Rydberg blockade on a trivalent cage of 4 quadrilaterals and 4 pentagons, at detuning Δ = 2

Among 12 atoms, the blockaded pairs are the path 1–2–…–12, 1–4, 1–7, 2–8, 3–12, 5–11, 6–10, 9–12. No such pair may be doubly excited. In units of half the Rabi frequency, H = −Σ σˣᵢ − Δk on the allowed configurations, where k counts excited atoms and Δ = 2. Bound the lowest energy E₀.

Bounds, including those on Hψ/ψ, ⟨k⟩ and the cliques' levels, are rounded outwards (lower ones down, upper ones up). Widths come from the printed bounds.

Keeping the blockade only inside the cliques {1,4}, {2,8}, {3,12}, {5,11}, {6,7}, {9,10} enlarges the space, which can only lower the energy. Each clique is then a superatom whose drive grows as √size, with lowest level −(2 + √(4 + 4×2))/2 > −2.733, so E₀ ≥ −6×2.733 = −16.398.

Off-diagonal elements are ≤ 0, so E₀ ≥ min Hψ/ψ for any ψ > 0 (Barta). The N(k) configurations with k excitations leave at most F(k) atoms free to be excited. Take ψ = 1.18ᵏ. Then Hψ/ψ (last column) is lowest for an excited set that leaves the most free:
k | N | such a set | its free atoms | F | −k/1.18 − 2k − 1.18F ≥
0 | 1 | {} | {1…12} | 12 | −14.16
1 | 12 | {1} | {3,5,6,8…12} | 8 | −12.29
2 | 48 | {1,3} | {5,6,8,9,10,11} | 6 | −12.78
3 | 76 | {1,3,8} | {5,6,10,11} | 4 | −13.27
4 | 46 | {1,3,6,11} | {8,9} | 2 | −13.75
5 | 8 | {1,3,5,8,10} | {} | 0 | −14.24
So this ψ gives E₀ ≥ −14.24. From above, ψ = 1.8ᵏ weights the rows by N×3.24ᵏ ≈ 1, 38.9, 504, 2585, 5069, 2856. The unrounded weights give ⟨k⟩ ≥ 3.922, so E₀ ≤ −(2 + 2/1.8)⟨k⟩ ≤ −12.20.

Now let ψ be any function of k. Barta gives E₀ ≥ −13.67 if every ratio r(k) = ψ(k+1)/ψ(k) has F(k)r(k) ≤ 13.67 − 2k − k/r(k−1). Rounding each down:
  r(0) = 13.67/12 → 1.139
  r(1) = (13.67 − 2 − 1/1.139)/8 → 1.349
  r(2) = (13.67 − 4 − 2/1.349)/6 → 1.364
  r(3) = (13.67 − 6 − 3/1.364)/4 → 1.367
  r(4) = (13.67 − 8 − 4/1.367)/2 → 1.371
and finally 13.67 − 10 − 5/1.371 ≈ 0.023 ≥ 0. This is a tridiagonal eigenproblem with squared off-diagonals (k+1)F(k) = 12, 16, 18, 16, 10. Rayleigh's upper bound replaces F(k) by its mean (k+1)N(k+1)/N(k), giving 12, 2²×48/12 ≈ 16.0, 3²×76/48 ≈ 14.3, 4²×46/76 ≈ 9.68, 5²×8/46 ≈ 4.35.

Barta's and Rayleigh's bounds, each optimized separately, with parameters counted after symmetry and widths relative to the 2.5605 that driving provably gains below −10:
  ψ(k), from the two tridiagonal eigenvalues (5 parameters): [−13.6615, −12.2741], 54%
  a factor per excited atom (2 parameters): [−14.2040, −12.2753], 75%
  × a function of k (6 parameters): [−13.5799, −12.3280], 49%
  × a factor per free atom (8 parameters): [−12.7671, −12.5092], 10%
  × second-neighbour pair factors (12 parameters): [−12.7388, −12.5240], 8.4%
  eigenvector (all 191 configurations): [−12.5606, −12.5605]

Elsewhere ψ(k) gives [−2.52, −2.49] at Δ = −4, [−7.12, −6.45] at Δ = 0 and [−100.50, −100.21] at Δ = 20. For large Δ the ends approach −5Δ − 10/Δ and −5Δ − 4.35/Δ.